Where Temple's bound loses for ¹Σ⁺, ³Σ⁺ and ³Π in LiHe₂H⁶⁺ (line, R = 1.25 bohr)

Two electrons move in the continuum around fixed nuclei: Li, He(1), He(2) and H lie on a line in that order, with spacing R, where R = 1.25. In atomic units Ĥ = h₁ + h₂ + 1/r₁₂, with h = −∇²/2 − 3/r_Li − 2/r_He(1) − 2/r_He(2) − 1/r_H. Energies omit the nuclear repulsion, 2/1.25 + 4/1.25 + 6/1.25 + 2/2.5 + 6/2.5 + 3/3.75 = 13.6. The point group is C∞v, of whose rotations about the z axis only multiples of 45° are used to sort the states. In each of the sectors ¹Σ⁺ (totally symmetric), ³Σ⁺ and ³Π (transforming like x), the levels are E₀ ≤ E₁ ≤ …, with each multiplet counted once. How is a trial function's residual spread over kinetic energy, and what does weighting it gain?

Bounds are rounded outwards (lower ones and ρ down, upper ones up), and gaps and percentages come from the printed numbers. Gaps, w and w·m are rounded up, and shares of ‖r‖² down.

Certified lower bounds on the levels of h include −7.338 (1σ), −6.131 (2σ), −4.992 (3σ), −3.738 (1π) and −2.987 (2π). Their sums bound the levels of Ĥ, as the repulsion is positive. Bazley's projection, 1/r₁₂ ≥ (Q r₁₂ Q)⁻¹ with Q spanned by the pairs of 27 orbitals, restores part of it:

sector | some low configurations without repulsion | Bazley's E₀ ≥ | Bazley's E₁ ≥
¹Σ⁺ | (1σ)² −14.676, 1σ 2σ −13.469, 1σ 3σ −12.330 | −13.394 | −12.543
³Σ⁺ | 1σ 2σ −13.469, 1σ 3σ −12.330, 2σ 3σ −11.123 | −12.853 | −11.750
³Π | 1σ 1π −11.076, 1σ 2π −10.325, 2σ 1π −9.869 | −10.438 | −9.775

For a normalized ψ of K symmetrized correlated Gaussians, λ = ⟨Ĥ⟩ is an upper bound and r = (Ĥ − λ)ψ is the residual. If λ < ρ ≤ E₁, then (Ĥ − E₀)(Ĥ − ρ) ≥ 0, which gives Temple's E₀ ≥ λ − ‖r‖²/(ρ − λ). Even with half its kinetic energy, h is certified to stay above −14.1. So with T the electrons' kinetic energy and any s > 0, Ĥ + c ≥ (T + s)/2 for c = 28.2 + s/2. Dividing the product by Ĥ + c discounts the residual's short wavelengths, and gives the weighted bound E₀ ≥ λ − μ(ρ + c)/(ρ − λ) for a certified μ ≥ 2⟨r|(T + s)⁻¹|r⟩. Both norms are rounded up far enough to cover the rounding of λ.

Both norms come from m(t) = ⟨r|exp(−tT)|r⟩, in which kinetic energies above about 1/t are damped: ‖r‖² = m(0), and μ must be at least 2∫exp(−st)m(t)dt over t > 0. That integrand is convex, so trapezoids overestimate it, and any μ ≥ Σ w·m will do. The weight w is exp(−st) times the lengths of the intervals beside t, with 2/s for the unbounded one. Each sector's first table has m for several bases, and that sum for the largest, all rounded up. Its second compares some smaller bases' gaps with their error, estimated by the height δ of their λ above the best one.

¹Σ⁺ has ρ = −12.543, s = 5 and c = 30.7:

t | m, K = 16 | m, K = 64 | m, K = 256 | w | w·m
0 | 15.3 | 3.41 | 0.552 | 1.00×10⁻⁶ | 5.52×10⁻⁷
1×10⁻⁶ | not computed | not computed | 0.104 | 5.00×10⁻⁶ | 5.20×10⁻⁷
5×10⁻⁶ | not computed | not computed | 0.0305 | 1.90×10⁻⁵ | 5.80×10⁻⁷
2×10⁻⁵ | not computed | 1.03 | 0.0110 | 9.50×10⁻⁵ | 1.05×10⁻⁶
0.0001 | not computed | 0.369 | 0.00318 | 0.000480 | 1.53×10⁻⁶
0.0005 | 4.31 | 0.111 | 0.000859 | 0.00190 | 1.64×10⁻⁶
0.002 | 1.52 | 0.0417 | 0.000286 | 0.00941 | 2.70×10⁻⁶
0.01 | 0.425 | 0.0105 | 7.59×10⁻⁵ | 0.0457 | 3.47×10⁻⁶
0.05 | 0.0778 | 0.00191 | 1.11×10⁻⁵ | 0.148 | 1.65×10⁻⁶
0.2 | 0.0120 | 0.000244 | 1.08×10⁻⁶ | 0.203 | 2.20×10⁻⁷

The sum is at most 1.40×10⁻⁵. With μ = 1.40×10⁻⁵ and λ = −13.325969 the gap is 1.40×10⁻⁵·18.157/0.782969 ≤ 0.000325, against Temple's 0.552/0.782969 ≤ 0.706. So E₀ ∈ [−13.326294, −13.325969].

K | λ | δ | ‖r‖² | μ | Temple gap/δ | weighted gap/δ
2 | −12.716 | 0.610 | 32.4 | 0.678 | 307 | 117
4 | −13.035 | 0.291 | 27.5 | 0.415 | 192 | 53
8 | −13.223 | 0.103 | 20.7 | 0.175 | 296 | 45
16 | −13.294 | 0.0320 | 15.3 | 0.0638 | 637 | 48

³Σ⁺ has ρ = −11.75, s = 5 and c = 30.7:

t | m, K = 16 | m, K = 64 | m, K = 256 | w | w·m
0 | 11.6 | 2.88 | 0.436 | 5.00×10⁻⁶ | 2.18×10⁻⁶
5×10⁻⁶ | not computed | not computed | 0.0236 | 2.00×10⁻⁵ | 4.72×10⁻⁷
2×10⁻⁵ | not computed | 0.774 | 0.00989 | 9.50×10⁻⁵ | 9.40×10⁻⁷
0.0001 | not computed | 0.286 | 0.00303 | 0.000480 | 1.46×10⁻⁶
0.0005 | 2.68 | 0.0929 | 0.000895 | 0.00190 | 1.71×10⁻⁶
0.002 | 1.06 | 0.0317 | 0.000301 | 0.00941 | 2.84×10⁻⁶
0.01 | 0.290 | 0.00839 | 8.06×10⁻⁵ | 0.0457 | 3.69×10⁻⁶
0.05 | 0.0708 | 0.00159 | 1.21×10⁻⁵ | 0.148 | 1.80×10⁻⁶
0.2 | 0.0108 | 0.000185 | 1.33×10⁻⁶ | 0.203 | 2.70×10⁻⁷

The sum is at most 1.54×10⁻⁵. With μ = 1.54×10⁻⁵ and λ = −12.843559 the gap is 1.54×10⁻⁵·18.95/1.093559 ≤ 0.000267, against Temple's 0.436/1.093559 ≤ 0.399. So E₀ ∈ [−12.843826, −12.843559].

K | λ | δ | ‖r‖² | μ | Temple gap/δ | weighted gap/δ
2 | −12.192 | 0.652 | 28.4 | 0.690 | 99 | 45
4 | −12.557 | 0.287 | 28.7 | 0.488 | 124 | 40
8 | −12.752 | 0.0916 | 20.2 | 0.165 | 220 | 34
16 | −12.818 | 0.0256 | 11.6 | 0.0470 | 424 | 33

³Π has ρ = −9.775, s = 10 and c = 33.2 (its Gaussians also reach ³Φ, which Bazley's bound puts above −9.288):

t | m, K = 16 | m, K = 64 | m, K = 256 | w | w·m
0 | 7.10 | 2.21 | 0.542 | 5.00×10⁻⁶ | 2.71×10⁻⁶
5×10⁻⁶ | not computed | not computed | 0.0374 | 2.00×10⁻⁵ | 7.48×10⁻⁷
2×10⁻⁵ | not computed | 0.587 | 0.0150 | 9.50×10⁻⁵ | 1.43×10⁻⁶
0.0001 | not computed | 0.232 | 0.00586 | 0.000480 | 2.82×10⁻⁶
0.0005 | 1.27 | 0.0778 | 0.00227 | 0.00190 | 4.32×10⁻⁶
0.002 | 0.613 | 0.0268 | 0.00106 | 0.00932 | 9.88×10⁻⁶
0.01 | 0.201 | 0.00811 | 0.000376 | 0.0435 | 1.64×10⁻⁵
0.05 | 0.0497 | 0.00174 | 8.82×10⁻⁵ | 0.116 | 1.03×10⁻⁵
0.2 | 0.00880 | 0.000247 | 1.36×10⁻⁵ | 0.0474 | 6.45×10⁻⁷

The sum is at most 4.93×10⁻⁵. With μ = 4.93×10⁻⁵ and λ = −10.42600 the gap is 4.93×10⁻⁵·23.425/0.65100 ≤ 0.00178, against Temple's 0.542/0.65100 ≤ 0.833. So E₀ ∈ [−10.42778, −10.42600].

K | λ | δ | ‖r‖² | μ | Temple gap/δ | weighted gap/δ
2 | −10.087 | 0.339 | 22.4 | 0.354 | 212 | 78
4 | −10.260 | 0.166 | 14.9 | 0.131 | 185 | 38
8 | −10.363 | 0.0630 | 11.3 | 0.0670 | 305 | 42
16 | −10.409 | 0.0170 | 7.10 | 0.0267 | 659 | 58

At most 2.72 m(t) of ‖r‖² can lie at kinetic energies T < 1/t, so the rest lies higher. That share is shown for the largest basis, using a lower bound on its ‖r‖². The table also gives the factors by which the error and the two norms fall as K grows, and the enclosure's width relative to the ionization energy (the ion's ground energy, from a separate trial function, less this level's upper bound: −7.336 + 13.325 = 5.989 for ¹Σ⁺, −7.336 + 12.843 = 5.507 for ³Σ⁺, −7.336 + 10.426 = 3.090 for ³Π).

sector | share of ‖r‖² | K | δ falls by | μ by | ‖r‖² by | width | seconds for the largest basis
¹Σ⁺ | 1 − 2.72·0.0305/0.551 ≥ 84% at T > 200000 | 4 → 16 | 9.1 | 6.5 | 1.8 | 0.0054% | 33
³Σ⁺ | 1 − 2.72·0.0236/0.435 ≥ 85% at T > 200000 | 4 → 16 | 11 | 10 | 2.5 | 0.0048% | 31
³Π | 1 − 2.72·0.0374/0.541 ≥ 81% at T > 200000 | 4 → 16 | 9.8 | 4.9 | 2.1 | 0.058% | 56